Proving the ground-state spin of a complete bipartite graph of 2 and 4 sites as a site energy varies

The six sites have one orbital each, and the eight bonds are 2–3, 1–3, 1–4, 1–5, 1–6, 2–4, 2–5 and 2–6. The Hamiltonian is H = −t Σ hᵢⱼ + Σ εᵢnᵢ + U Σ nᵢ↑nᵢ↓, where hᵢⱼ = Σσ (c†ᵢσ cⱼσ + h.c.) hops along a bond. Here t = 1 and U = 12, so energies are in units of t. The site energy εᵢ is −3 on sites 3, 4, 5 and 6, and 0 elsewhere.

Let H(λ) be this Hamiltonian with the energy of sites 1 and 2 lowered by λ. E(S) is the finite model's lowest energy with five electrons and total spin S. Which spin is lowest at each point of 1.5 ≤ λ ≤ 4?

Lower bounds are rounded down (after a tiny safety margin that can shift even round values), intervals where the spin is proved are rounded inwards, and those that contain a crossing outwards. Percentages come from the printed intervals.

Values on a grid prove nothing in between, but each E is a minimum of functions linear in λ, and so is concave. It therefore lies above the chord through any two lower bounds, between their points, and below the straight line ⟨H(λ)⟩ of any one trial state, whose slope is that state's occupation of the shifted sites, with a minus sign. The lower bounds below come from verified Cholesky factorizations (the numbers of multiplets are 210 for S = 1/2 and 84 for S = 3/2; 0.1 s in all), and the lines from the lowest state at each point, rounded upwards.

λ | E(1/2) ≥ | line above E(1/2) | E(3/2) ≥ | line above E(3/2) | other spins ≥
1.5 | −15.7810 | −13.6048 − 1.4507λ | −16.0542 | −14.2273 − 1.2178λ | −15.6762
2.5 | −17.2859 | −13.3864 − 1.5597λ | −17.3198 | −14.0286 − 1.3164λ | −17.0895
2.7 | −17.6001 | −13.3294 − 1.5816λ | −17.5853 | −13.9719 − 1.3382λ | −17.3825
3 | −18.0795 | −13.2369 − 1.6141λ | −18.0297 | −13.2912 − 1.5794λ | −17.8285
4 | −19.7454 | −12.8825 − 1.7157λ | −19.6607 | −12.9357 − 1.6812λ | −19.3723

The lines above E(1/2) from λ = 3 and 4 meet at λ ≈ 3.48819, at a height of −18.8672. The nearest rival chord, under E(3/2), is at −18.8259 there and clears both ends too, so S = 1/2 on that whole interval. Between λ = 2.5 and 2.7, the chord under E(1/2) minus the line −14.0286 − 1.3164λ above E(3/2) goes from 0.0337 to −0.01722, which gives S = 3/2 from 2.5 up to 2.632. Between λ = 2.7 and 2.5, the chord under E(3/2) minus the line −13.3294 − 1.5816λ above E(1/2) goes from 0.01442 to −0.0364, which gives S = 1/2 from 2.7 down to 2.644. The points were chosen one at a time, each near the middle of a long stretch that was still open. Using every interval's chords and the lines from its two ends, they decide this much:

point added | proved | share of the range left open
1.5 and 4 | S = 3/2 on (1.5, 2.24); S = 1/2 on (3.7, 4) | 58%
3 | S = 3/2 on (1.5, 2.36); S = 1/2 on (2.84, 4) | 19%
2.5 | S = 3/2 on (1.5, 2.62); S = 1/2 on (2.75, 4) | 5.2%
2.7 | S = 3/2 on (1.5, 2.635); S = 1/2 on (2.644, 4) | 0.36%

The quartet and the doublet cross somewhere in 2.635 ≤ λ ≤ 2.644. At λ = 2.7 their lines' slopes are −1.3382 and −1.5816, so raising λ favours the doublet.